A ferromagnet with one antiferromagnetic bond on a graph of six sites and eleven bonds

For spins ½, Dᵢⱼ = 1/4 − Sᵢ·Sⱼ projects a pair on its singlet. Up to which K is the polarized state, of energy 0, a ground state?
  (a) H = D₁₂ + D₁₃ + D₂₄ + D₂₅ + D₂₆ + D₃₄ + D₃₅ + D₃₆ + D₄₆ + D₅₆ − K·D₂₃
  (b) H = D₁₂ + D₁₃ + D₂₃ + D₂₄ + D₂₅ + D₂₆ + D₃₄ + D₃₆ + D₄₆ + D₅₆ − K·D₃₅
  (c) H = D₁₂ + D₁₃ + D₂₃ + D₂₄ + D₂₅ + D₂₆ + D₃₄ + D₃₅ + D₃₆ + D₄₆ − K·D₅₆
  (d) H = D₁₂ + D₁₃ + 3D₂₃ + D₂₄ + D₂₅ + D₂₆ + D₃₄ + D₃₆ + D₄₆ + D₅₆ − K·D₃₅

Bounds are rounded outwards (lower ones down, upper ones up).

(a) By the octopus inequality of Caputo, Liggett and Richthammer, a star of positive couplings obeys Σᵢ JᵢDₖᵢ ≥ Σ JᵢJⱼDᵢⱼ/ΣJ, summed over the pairs of its ends, just as a star of conductances equals a mesh. Remove sites 1, 4, 5 and 6 in turn:
  D₁₂ + D₁₃ ≥ (1/2)D₂₃
  D₂₄ + D₃₄ + D₄₆ ≥ (1/3)D₂₃ + (1/3)D₂₆ + (1/3)D₃₆, making (5/6)D₂₃, (4/3)D₂₆ and (4/3)D₃₆
  D₂₅ + D₃₅ + D₅₆ ≥ (1/3)D₂₃ + (1/3)D₂₆ + (1/3)D₃₆, making (7/6)D₂₃, (5/3)D₂₆ and (5/3)D₃₆
  (5/3)D₂₆ + (5/3)D₃₆ ≥ (5/6)D₂₃, making 2D₂₃
So H ≥ (2 − K)D₂₃, whatever the number of flipped spins.

One flipped spin with amplitudes cᵢ has 2⟨ψ|Dᵢⱼ|ψ⟩ = (cᵢ − cⱼ)². Take the network's voltages, in reverse order: c₂ = 2, c₃ = 0,
  c₆ = (c₂ + c₃)/2 = 1
  c₅ = (c₂ + c₃ + c₆)/3 = 1
  c₄ = (c₂ + c₃ + c₆)/3 = 1
  c₁ = (c₂ + c₃)/2 = 1
Then 2⟨ψ|H|ψ⟩ = 1² + 1² + 1² + 1² + 1² + 1² + 1² + 1² − 2²K = 8 − 4K. The threshold is exactly K = 2.

Subtracting the mean of c leaves this unchanged, and makes the squared norm 8 − 6²/6 = 2. At K = 3, then, the ground-state energy is at least 2 − 3 = −1 and at most (8 − 12)/(2·2) = −1. Numerically (uncertified) it is −1.000.

(b) Remove sites 1, 4, 2 and 6 in turn:
  D₁₂ + D₁₃ ≥ (1/2)D₂₃, making (3/2)D₂₃
  D₂₄ + D₃₄ + D₄₆ ≥ (1/3)D₂₃ + (1/3)D₂₆ + (1/3)D₃₆, making (11/6)D₂₃, (4/3)D₂₆ and (4/3)D₃₆
  (11/6)D₂₃ + D₂₅ + (4/3)D₂₆ ≥ (11/25)D₃₅ + (44/75)D₃₆ + (8/25)D₅₆, making (48/25)D₃₆ and (33/25)D₅₆
  (48/25)D₃₆ + (33/25)D₅₆ ≥ (176/225)D₃₅, making (11/9)D₃₅
So H ≥ (11/9 − K)D₃₅.

The voltages are c₃ = 27, c₅ = 0,
  c₆ = (16c₃ + 11c₅)/27 = 16
  c₂ = (11c₃ + 6c₅ + 8c₆)/25 = 17
  c₄ = (c₂ + c₃ + c₆)/3 = 20
  c₁ = (c₂ + c₃)/2 = 22
Then 2⟨ψ|H|ψ⟩ = 5² + 5² + 10² + 3² + 17² + 1² + 7² + 11² + 4² + 16² − 27²K = 891 − 729K. The threshold is exactly K = 11/9 ≈ 1.2222.

The squared norm becomes 2158 − 102²/6 = 424. At K = 2, then, the ground-state energy is at least 11/9 − 2 = −7/9 ≥ −0.7778 and at most (891 − 1458)/(2·424) = −567/848 ≤ −0.6686. Numerically it is −0.698.

(c) Remove sites 1, 4, 2 and 3 in turn:
  D₁₂ + D₁₃ ≥ (1/2)D₂₃, making (3/2)D₂₃
  D₂₄ + D₃₄ + D₄₆ ≥ (1/3)D₂₃ + (1/3)D₂₆ + (1/3)D₃₆, making (11/6)D₂₃, (4/3)D₂₆ and (4/3)D₃₆
  (11/6)D₂₃ + D₂₅ + (4/3)D₂₆ ≥ (11/25)D₃₅ + (44/75)D₃₆ + (8/25)D₅₆, making (36/25)D₃₅ and (48/25)D₃₆
  (36/25)D₃₅ + (48/25)D₃₆ ≥ (144/175)D₅₆, making (8/7)D₅₆
So H ≥ (8/7 − K)D₅₆.

The voltages are c₅ = 7, c₆ = 0,
  c₃ = (3c₅ + 4c₆)/7 = 3
  c₂ = (11c₃ + 6c₅ + 8c₆)/25 = 3
  c₄ = (c₂ + c₃ + c₆)/3 = 2
  c₁ = (c₂ + c₃)/2 = 3
Then 2⟨ψ|H|ψ⟩ = 1² + 4² + 3² + 1² + 4² + 3² + 2² − 7²K = 56 − 49K. The threshold is exactly K = 8/7 ≈ 1.1429.

The squared norm becomes 80 − 18²/6 = 26. At K = 2, then, the ground-state energy is at least 8/7 − 2 = −6/7 ≥ −0.8572 and at most (56 − 98)/(2·26) = −21/26 ≤ −0.8076. Numerically it is −0.823.

(d) Remove sites 1, 4, 2 and 6 in turn:
  D₁₂ + D₁₃ ≥ (1/2)D₂₃, making (7/2)D₂₃
  D₂₄ + D₃₄ + D₄₆ ≥ (1/3)D₂₃ + (1/3)D₂₆ + (1/3)D₃₆, making (23/6)D₂₃, (4/3)D₂₆ and (4/3)D₃₆
  (23/6)D₂₃ + D₂₅ + (4/3)D₂₆ ≥ (23/37)D₃₅ + (92/111)D₃₆ + (8/37)D₅₆, making (80/37)D₃₆ and (45/37)D₅₆
  (80/37)D₃₆ + (45/37)D₅₆ ≥ (144/185)D₃₅, making (7/5)D₃₅
So H ≥ (7/5 − K)D₃₅.

The voltages are c₃ = 25, c₅ = 0,
  c₆ = (16c₃ + 9c₅)/25 = 16
  c₂ = (23c₃ + 6c₅ + 8c₆)/37 = 19
  c₄ = (c₂ + c₃ + c₆)/3 = 20
  c₁ = (c₂ + c₃)/2 = 22
Then 2⟨ψ|H|ψ⟩ = 3² + 3² + 3·6² + 1² + 19² + 3² + 5² + 9² + 4² + 16² − 25²K = 875 − 625K. The threshold is exactly K = 7/5 = 1.4.

The squared norm becomes 2126 − 102²/6 = 392. At K = 2, then, the ground-state energy is at least 7/5 − 2 = −3/5 = −0.6 and at most (875 − 1250)/(2·392) = −375/784 ≤ −0.4783. Numerically it is −0.499.